A Jastrow factor for the transverse-field Ising model on two triangles that share a side

Each site has a spin ½ with Pauli matrices X, Y, Z, and a string is a product of these. Enclose the lowest eigenvalue E₀ of
  (a) H = −3Z₁Z₂ − 3Z₁Z₃ − Z₂Z₃ − 3Z₂Z₄ − 3Z₃Z₄ − 4X₁ − X₂ − X₃ − 4X₄
  (b) H = −4Z₁Z₂ − 4Z₁Z₃ − Z₂Z₃ − Z₂Z₄ − Z₃Z₄ − 3X₁ − 2X₂ − 3X₃ − 2X₄

Bounds are rounded outwards (lower ones down, upper ones up). Percentages come from the rounded numbers as printed.

(a) Call a bond broken if its ZZ term is positive, and let ψ be the product of a factor x for each broken bond. No off-diagonal element of H is positive, so the least value of Hψ/ψ is a lower bound (Barta). Flipping a spin multiplies ψ by x for each of its bonds that breaks, and by 1/x for each that heals. Divide the size of each ZZ coupling into shares for its first and second site. Then Hψ/ψ is a sum over sites of a field term, the coefficient of X times those factors, and a bond term, the shares of the broken bonds minus those of the others. Each site can be minimized separately. Take
bond | x | shares of its two sites
1–2 | 3/5 | 9/4, 3/4
1–3 | 3/5 | 5/2, 1/2
2–3 | 4/5 | 1/2, 1/2
2–4 | 3/5 | 1/2, 5/2
3–4 | 3/5 | 3/4, 9/4
Each line names a site's bonds, and gives its field term plus its bond term for every pattern, in binary order with 1 for broken (00, 01, 10, 11 for two bonds):
  site 1 (1–2, 1–3), x = (3/5, 3/5), shares (9/4, 5/2): −36/25 − 19/4, −4 + 1/4, −4 − 1/4, −100/9 + 19/4; least −229/36
  site 2 (1–2, 2–3, 2–4), x = (3/5, 4/5, 3/5), shares (3/4, 1/2, 1/2): −36/125 − 7/4, −4/5 − 3/4, −9/20 − 3/4, −5/4 + 1/4, −4/5 − 1/4, −20/9 + 3/4, −5/4 + 3/4, −125/36 + 7/4; least −1019/500
  site 3 (1–3, 2–3, 3–4), x = (3/5, 4/5, 3/5), shares (1/2, 1/2, 3/4): −36/125 − 7/4, −4/5 − 1/4, −9/20 − 3/4, −5/4 + 3/4, −4/5 − 3/4, −20/9 + 3/4, −5/4 + 1/4, −125/36 + 7/4; least −1019/500
  site 4 (2–4, 3–4), x = (3/5, 3/5), shares (5/2, 9/4): −36/25 − 19/4, −4 − 1/4, −4 + 1/4, −100/9 + 19/4; least −229/36
So E₀ ≥ −229/36 − 1019/500 − 1019/500 − 229/36 ≥ −16.7983.

For an upper bound, take these blocks side by side (unnormalized, with Z = 1 on ↑):
  3|↑↑⟩ + |↓↑⟩ on sites 1 and 3, with ⟨X₁⟩ = 3/5, ⟨Z₁⟩ = ⟨Z₁Z₃⟩ = 4/5, ⟨X₃⟩ = 0, ⟨Z₃⟩ = 1
  3|↑↑⟩ + |↑↓⟩ on sites 2 and 4, with ⟨X₂⟩ = 0, ⟨Z₂⟩ = 1, ⟨X₄⟩ = 3/5, ⟨Z₄⟩ = ⟨Z₂Z₄⟩ = 4/5
A term's mean is the product of its parts' means in the blocks. This gives ⟨H⟩ = −3·(4/5) − 3·(4/5) − 1 − 3·(4/5) − 3·(4/5) − 4·(3/5) − 4·(3/5) = −77/5 = −15.4.

Hence −16.7983 ≤ E₀ ≤ −15.4, a gap of 9.1% of the trial energy's depth below the spectrum's mean (at 0). Numerically (uncertified) E₀ ≈ −15.7106, so the lower bound has 78% of the slack.

(b) Take
bond | x | shares of its two sites
1–2 | 2/3 | 9/4, 7/4
1–3 | 3/5 | 5/4, 11/4
2–3 | 4/5 | 1/2, 1/2
2–4 | 2/3 | 1/2, 1/2
3–4 | 4/5 | 1/4, 3/4
The site terms are
  site 1 (1–2, 1–3), x = (2/3, 3/5), shares (9/4, 5/4): −6/5 − 7/2, −10/3 − 1, −27/10 + 1, −15/2 + 7/2; least −47/10
  site 2 (1–2, 2–3, 2–4), x = (2/3, 4/5, 2/3), shares (7/4, 1/2, 1/2): −32/45 − 11/4, −8/5 − 7/4, −10/9 − 7/4, −5/2 − 3/4, −8/5 + 3/4, −18/5 + 7/4, −5/2 + 7/4, −45/8 + 11/4; least −623/180
  site 3 (1–3, 2–3, 3–4), x = (3/5, 4/5, 4/5), shares (11/4, 1/2, 1/4): −144/125 − 7/2, −9/5 − 3, −9/5 − 5/2, −45/16 − 2, −16/5 + 2, −5 + 5/2, −5 + 3, −125/16 + 7/2; least −77/16
  site 4 (2–4, 3–4), x = (2/3, 4/5), shares (1/2, 3/4): −16/15 − 5/4, −5/3 + 1/4, −12/5 − 1/4, −15/4 + 5/4; least −53/20
So E₀ ≥ −47/10 − 623/180 − 77/16 − 53/20 ≥ −15.6237.

For an upper bound, start from the state with X₁ = X₂ = X₃ = X₄ = 1. With c = cos θ and s = sin θ, U = exp(iθG/2) has U†PU = cP + i·sPG if P anticommutes with G. Apply U in turn for
  G = Z₁Y₂, c₁ = 4/5, s₁ = 3/5
  G = Z₁Y₃, c₂ = 4/5, s₂ = 3/5
  G = Y₂Z₃, c₃ = 24/25, s₃ = 7/25
  G = Z₂Y₄, c₄ = 12/13, s₄ = 5/13
Only products of the fixed strings have nonzero means in the starting state, so ⟨Z₁Z₂⟩ = s₁c₃ + c₁s₂s₃ = 444/625, ⟨Z₁Z₃⟩ = s₂ = 3/5, ⟨Z₂Z₃⟩ = s₁s₂c₃ + c₁s₃ = 356/625, ⟨Z₂Z₄⟩ = s₄ = 5/13, ⟨Z₃Z₄⟩ = s₁s₂c₃s₄ + c₁s₃s₄ = 356/1625, ⟨X₁⟩ = c₁c₂ = 16/25, ⟨X₂⟩ = c₁c₃c₄ − s₁s₂s₃c₄ = 5004/8125, ⟨X₃⟩ = c₂c₃ = 96/125, ⟨X₄⟩ = c₄ = 12/13. This gives ⟨H⟩ = −4·(444/625) − 4·(3/5) − 356/625 − 5/13 − 356/1625 − 3·(16/25) − 2·(5004/8125) − 3·(96/125) − 2·(12/13) = −13.7168.

Hence −15.6237 ≤ E₀ ≤ −13.7168, a gap of 14% of the trial energy's depth below the spectrum's mean (at 0). Numerically E₀ ≈ −13.9919, so the lower bound has 86% of the slack.